A wire network of six cells at flux 3/8 per square

1 2 ·
3 · ·
4 5 6

Equal digits mark the unit squares of one cell, and thin wires follow the cells' outlines. With f = 3/8 flux quanta per square, bound the lowest eigenvalue λ of (−i d/ds − a)², where a is the vector potential along a wire and junctions are Kirchhoff. In a superconductor, λ sets the Little–Parks shift of Tc.

Bounds are rounded outwards (lower ones down, upper ones up). Percentages come from the printed bounds.

From the picture's lower left corner, the junctions are at A(1, 3), B(0, 2), C(1, 2), D(0, 1), E(1, 1), F(2, 1), G(1, 0), H(2, 0). A ring of length P whose flux is δ from an integer costs at least (2πδ/P)². Share out each wire's kinetic energy among rings:

cells enclosed | wires | P | flux | level | share | share×level ≥
1 | AB AC BC | 4 | 3/8 | 9π²/256 | 1/2 | 0.173
2 | AC AC′ | 4 | 3/8 | 9π²/256 | 1/2 | 0.173
3 | BC BD CE DE | 4 | 3/8 | 9π²/256 | 1/2 | 0.173
4 | DE DG EG | 4 | 3/8 | 9π²/256 | 1/2 | 0.173
5 | EF EG FH GH | 4 | 3/8 | 9π²/256 | 1/2 | 0.173
6 | FH FH′ | 4 | 3/8 | 9π²/256 | 1/2 | 0.173
1, 2, 3, 4, 5, 6 | AB AC′ BD CE DG EF FH′ GH | 14 | 9/4 | π²/784 | 1/2 | 0.006

No wire's shares may exceed 1 in all, and each wire collects share×level from every ring through it. The phase θ is for later.

wire | cells beside it | ℓ | θ = 2πf∫x dy | share used | cost per probability
AB | 1 | 2 | 0 | 1 | 0.173 + 0.006 = 0.179
AC | 1, 2 | 1 | −3π/4 | 1 | 0.173 + 0.173 = 0.346
AC′ | 2 | 3 | −3π/2 | 1 | 0.173 + 0.006 = 0.179
BC | 1, 3 | 1 | 0 | 1 | 0.173 + 0.173 = 0.346
BD | 3 | 1 | 0 | 1 | 0.173 + 0.006 = 0.179
CE | 3 | 1 | −3π/4 | 1 | 0.173 + 0.006 = 0.179
DE | 3, 4 | 1 | 0 | 1 | 0.173 + 0.173 = 0.346
DG | 4 | 2 | 0 | 1 | 0.173 + 0.006 = 0.179
EF | 5 | 1 | 0 | 1 | 0.173 + 0.006 = 0.179
EG | 4, 5 | 1 | −3π/4 | 1 | 0.173 + 0.173 = 0.346
FH | 5, 6 | 1 | −3π/2 | 1 | 0.173 + 0.173 = 0.346
FH′ | 6 | 3 | −9π/4 | 1 | 0.173 + 0.006 = 0.179
GH | 5 | 1 | 0 | 1 | 0.173 + 0.006 = 0.179

The cheapest wire bounds the whole, so λ ≥ 0.179, set by AB, AC′, BD, CE, DG, EF, FH′ and GH. From above, London's trial state has constant modulus. If its phase winds (1, 0, 0, 0, 1, 0) times around the cells, its loop currents 2πj obey Kirchhoff's equations, with lengths as resistances and winding − flux as the source:

4j₁ − j₂ − j₃ = 1 − 3/8
−j₁ + 4j₂ = −3/8
−j₁ + 4j₃ − j₄ = −3/8
−j₃ + 4j₄ − j₅ = −3/8
−j₄ + 4j₅ − j₆ = 1 − 3/8
−j₅ + 4j₆ = −3/8

Thus j = (39, −21, −28, −28, 39, −21)/328, and Σj×(right side) = 171/656. Times 4π², over the total length 19, this gives λ ≤ 0.5417. The windings (0, 0, 1, 0, 1, 0) give the next-lowest value, 0.5693.

Solving on each wire gives an exact count. The levels below k² number Σ⌊kℓ/π⌋ plus the negative pivots of the Hermitian matrix with diagonal Σ cot kℓ and off-diagonals −Σexp(iθ)/sin kℓ.

Here every kℓ is below π, so only the pivots count.

k | pivots, A to H | count
0.6557 | 1.15, 1.93, 2.12, 1.35, 2.57, 1.14, 1.35, 0.0022 | 0
0.6558 | 1.15, 1.93, 2.12, 1.35, 2.57, 1.13, 1.35, −0.0012 | 1

The count gives 0.42994 ≤ λ ≤ 0.43008. The rings reach 42% of that upper bound, and London's exceeds it by 26%.

The three methods at this and other fields:

flux f | rings' bound, best shares | λ | London's bound | windings
1/12 | 0.0252 | 0.0378 to 0.0379 | 0.0381 | (0, 0, 0, 0, 0, 0)
1/6 | 0.100 | 0.149 to 0.150 | 0.153 | (0, 0, 0, 0, 0, 0)
1/4 | 0.214 | 0.304 to 0.305 | 0.343 | (0, 0, 0, 0, 0, 0)
1/3 | 0.140 | 0.417 to 0.418 | 0.533 | (0, 0, 0, 1, 0, 0)
3/8 | 0.181 | 0.42994 to 0.43008 | 0.542 | (1, 0, 0, 0, 1, 0)
5/12 | 0.239 | 0.446 to 0.447 | 0.562 | (1, 0, 0, 0, 1, 0)
1/2 | 0.308 | 0.452 to 0.453 | 0.557 | (0, 1, 1, 0, 1, 0)